Frustrating spins 1/2 on a 10-site fragment of the face-centred cubic lattice

All 10 sites have spin s = 1/2. H = Σ J Sᵢ·Sⱼ over 16 bonds:
J = 1 on 2–4, 2–7, 3–5, 3–8, 4–9, 5–10, 7–9, 8–10
J = −1 on 1–4, 1–5, 2–9, 3–10, 6–7, 6–8
J = x on 4–7, 5–8
As x rises from 0, bound the first point x* at which the ground state's total spin changes.

Bounds are rounded outwards (lower ones down, upper ones up), and the intercepts and slopes of the states' lines are rounded up. Percentages come from the printed bounds.

Write H = A + xB. For x ≤ 0, Lieb–Mattis applies to the sublattices {1,4…8} and {2,3,9,10}, of spins 6×1/2 = 3 and 4×1/2 = 2, so S = 1. Let E be the lowest energy with S = 1, and F that of the other 5 sectors. Certified diagonalization (<0.1 s) gives, at x = 0:
S | multiplets | energy ≥ | slope ⟨B⟩ ≤
0 | 42 | −4.737 | 0.396
1 | 90 | −4.958 | 0.496
2 | 75 | −4.105 | 0.499
3 | 35 | −3.142 | 0.500
4 | 9 | −1.351 | 0.501
The one sector left out has energy ≥ 0.499.

Split B into solvable pieces:
  S₄·S₇ ≥ −(1/2)×(1/2 + 1) = −0.75; likewise S₅·S₈
So B ≥ −2×0.75 = −1.5. By Weyl, F ≥ −4.737 − 1.5x while E's state at x = 0 gives E ≤ −4.957 + 0.496x, so x* ≥ 0.22/1.996 ≥ 0.110.

E and F are concave, so they lie above their chords and below their states' lines ⟨A⟩ + x⟨B⟩. The spin holds while one of E's lines is under F's chords, and has changed once one of F's lines is under E's chords. A coarse scan first finds the spin changed at x = 1.5, so start there.
x = 1.5: E ≥ −4.24 with line −4.841 + 0.402x, and F ≥ −4.324 (S = 0) with line −4.427 + 0.07x.
  −4.957 + 0.496x minus F's chord is −0.22 at 0 and 0.111 at 1.5, so x* ≥ 1.5×0.22/0.331 ≥ 0.99.
  −4.427 + 0.07x minus E's chord is 0.531 at 0 and −0.082 at 1.5, so x* ≤ 1.5×0.531/0.613 ≤ 1.30.
x = 1.1: E ≥ −4.42 with line −4.942 + 0.476x, and F ≥ −4.382 (S = 0) with line −4.614 + 0.212x.
  [0, 1.1] is safe: at worst, at 1.1, −4.418 < −4.382.
  −4.942 + 0.476x minus F's chord is −0.0364 at 1.1 and 0.096 at 1.5, so x* ≥ 1.1 + 0.4×0.0364/0.1324 ≥ 1.209.
  −4.614 + 0.212x minus E's chord is 0.0392 at 1.1 and −0.056 at 1.5, so x* ≤ 1.1 + 0.4×0.0392/0.0952 ≤ 1.265.
x = 1.3: E ≥ −4.327 with line −4.92 + 0.458x, and F ≥ −4.346 (S = 0) with line −4.537 + 0.148x.
  −4.92 + 0.458x minus F's chord is −0.0342 at 1.1 and 0.0214 at 1.3, so x* ≥ 1.1 + 0.2×0.0342/0.0556 ≥ 1.223.
  −4.537 + 0.148x minus E's chord is 0.0458 at 1.1 and −0.0176 at 1.3, so x* ≤ 1.1 + 0.2×0.0458/0.0634 ≤ 1.245.
x = 1.23: E ≥ −4.3587 with line −4.9311 + 0.4655x, and F ≥ −4.3571 (S = 0) with line −4.5677 + 0.1714x.
  [1.1, 1.23] is safe: at worst, at 1.23, −4.3585 < −4.3571.
  −4.9311 + 0.4655x minus F's chord is −0.001435 at 1.23 and 0.02005 at 1.3, so x* ≥ 1.23 + 0.07×0.001435/0.021485 ≥ 1.2346.
  −4.5677 + 0.1714x minus E's chord is 0.001822 at 1.23 and −0.01788 at 1.3, so x* ≤ 1.23 + 0.07×0.001822/0.019702 ≤ 1.2365.

So 1.2346 ≤ x* ≤ 1.2365. The width is 0.15% of the lower end, and Weyl's bound reached 8.9% of that end. To first order in x, S = 0 would cross at (−4.737 + 4.958)/(0.496 − 0.396) ≈ 2.21. Classical spins start to cant near 1.00. Further diagonalization finds a ground state with S = 0 at x = 1.24, 1.5, 2, 3, 5 and 10.